The magnetization curve of the spin-½ Heisenberg chain of linked triangles

Each cell n ∈ ℤ has spins aₙ, bₙ and cₙ of length ½ (ħ = 1), and

H = H₀ − h Sᶻ_total, with H₀ = Σₙ [aₙ·bₙ + bₙ·cₙ + aₙ·cₙ + 0.5 cₙ·aₙ₊₁].

Bound M, the ground state's Sᶻ per cell, for h ≥ 0.

Bounds on energies, M and h are rounded outwards (lower ones down, upper ones up). Widths come from the printed bounds.

Let e(h) be the ground-state energy per cell. At h = 1.2, the translates of

K = 0.4 a₁·b₁ + 0.6 a₂·b₂ + 0.6 b₁·c₁ + 0.4 b₂·c₂ + 0.5 a₁·c₁ + 0.5 a₂·c₂ + 0.5 c₁·a₂ − 0.48 aᶻ₁ − 0.72 aᶻ₂ − 0.6 bᶻ₁ − 0.6 bᶻ₂ − 0.72 cᶻ₁ − 0.48 cᶻ₂

add up to H. The lowest sectors of K begin at −1.037 for total Sᶻ = 0 (20 states), −1.451 for 1 (15), −1.448 for 2 (6) and −0.925 for 3 (1). So e(1.2) ≥ −1.451.

Below, L ≤ e comes in the same way from clusters of up to ten spins, with the best added operator that cancels between translates. These are separate certificates, which are not printed, and L(1.2) = −1.4261 improves on the bound from K. A matrix-product state with ⟨H₀⟩ ≤ ε and magnetization m (both rounded safely) gives e ≤ U = ε − hm, rounded up. Reversing all spins shows that M ≥ 0 for h > 0. A ground state at h is a trial state at h′, so (h′ − h)M ≤ U(h) − L(h′), and the best h′ on each side gives the last column. A cluster certificate proves M = 1.5 for h > 2.001.

h | ε | m | U | L | proved M
0 | −0.961 | 0 | −0.961 | −0.9685 | within ±0.093
0.2 | −0.943 | 0.155 | −0.974 | −0.9796 | 0.02 to 0.29
0.4 | −0.8745 | 0.3814 | −1.027 | −1.0319 | 0.23 to 0.49
0.6 | −0.8221 | 0.5 | −1.1221 | −1.1248 | 0.451 to 0.507
0.8 | −0.8221 | 0.5 | −1.2221 | −1.2248 | 0.486 to 0.510
1 | −0.8221 | 0.5 | −1.3221 | −1.3249 | 0.493 to 0.520
1.2 | −0.8102 | 0.5101 | −1.4223 | −1.4261 | 0.49 to 0.68
1.4 | −0.5594 | 0.707 | −1.5492 | −1.5577 | 0.61 to 0.83
1.6 | −0.3464 | 0.8488 | −1.7044 | −1.7137 | 0.73 to 0.97
1.8 | −0.0496 | 1.0229 | −1.8908 | −1.8984 | 0.88 to 1.18
2 | 0.87501 | 1.5 | −2.12499 | −2.12501 | 1.13 to 1.5
2.2 | 0.875 | 1.5 | −2.425 | −2.425 | 1.5

The trial energy −0.8221 − 0.5h exceeds L(0.6) by at most 0.0027 and L(1.2) by at most 0.004, so 0.5 − 0.0027/(h − 0.6) ≤ M ≤ 0.5 + 0.004/(1.2 − h) in between. For 0.7 ≤ h ≤ 0.9, this keeps M within 0.473 to 0.514, where 1/2 is 1/3 of saturation. The trial state at h = 0.6 has, averaged over n, ⟨aᶻₙ⟩ = −0.207, ⟨bᶻₙ⟩ = 0.296, ⟨cᶻₙ⟩ = 0.411, ⟨aₙ·bₙ⟩ = −0.579, ⟨bₙ·cₙ⟩ = 0.214, ⟨aₙ·cₙ⟩ = −0.340 and ⟨cₙ·aₙ₊₁⟩ = −0.235.

At h = 0.8, the rows 0.6 and 1.2 give (−1.1248 + 1.2221)/0.2 ≤ M ≤ (−1.2221 + 1.4261)/0.4. That interval depends on the cluster (a run of sites in the order a₁, b₁, c₁, a₂, …) as follows. The row a₁…c₂ beats the −1.451 of K on the same cluster, because K has only simple weights and no other added operator.

best of up to three clusters of each length, by the sum of both L | L(0.6) | L(1.2) | M(0.8) | width, as a part of saturation | time
a₁…a₂ | −1.208 | −1.52 | 0.07 to 0.75 | 45% | 0.08 s
c₁…a₃ | −1.178 | −1.475 | 0.22 to 0.64 | 28% | 0.1 s
a₁…c₂ | −1.147 | −1.449 | 0.37 to 0.57 | 13% | 0.2 s
a₁…a₃ | −1.1314 | −1.437 | 0.453 to 0.538 | 5.7% | 0.3 s
a₁…b₃ | −1.1302 | −1.4321 | 0.459 to 0.525 | 4.4% | 0.7 s
a₁…c₃ | −1.1301 | −1.4301 | 0.460 to 0.520 | 4.0% | 2 s
first table (up to 10 spins) | −1.1248 | −1.4261 | 0.486 to 0.510 | 1.6% | 12 s

The rounded table can't prove an exactly flat plateau, but it limits how wide one can be. A state of magnetization M has ⟨H₀⟩ ≥ L + hM for every row of the first table. To be a ground state it must lie at or below every trial energy, which is possible only between the fields listed here for chosen values of M.

M | ⟨H₀⟩ ≥ | lowest h | highest h
0 | −0.9685 | 0 | (−0.943 + 0.9685)/0.155 ≤ 0.17
1/2 | −0.8248 | (−0.8248 + 0.8745)/(0.5 − 0.3814) ≥ 0.41 | (−0.5594 + 0.8248)/(0.707 − 0.5) ≤ 1.29
1 | −0.0984 | (−0.0984 + 0.3464)/(1 − 0.8488) ≥ 1.64 | (0.875 + 0.0984)/(1.5 − 1) ≤ 1.95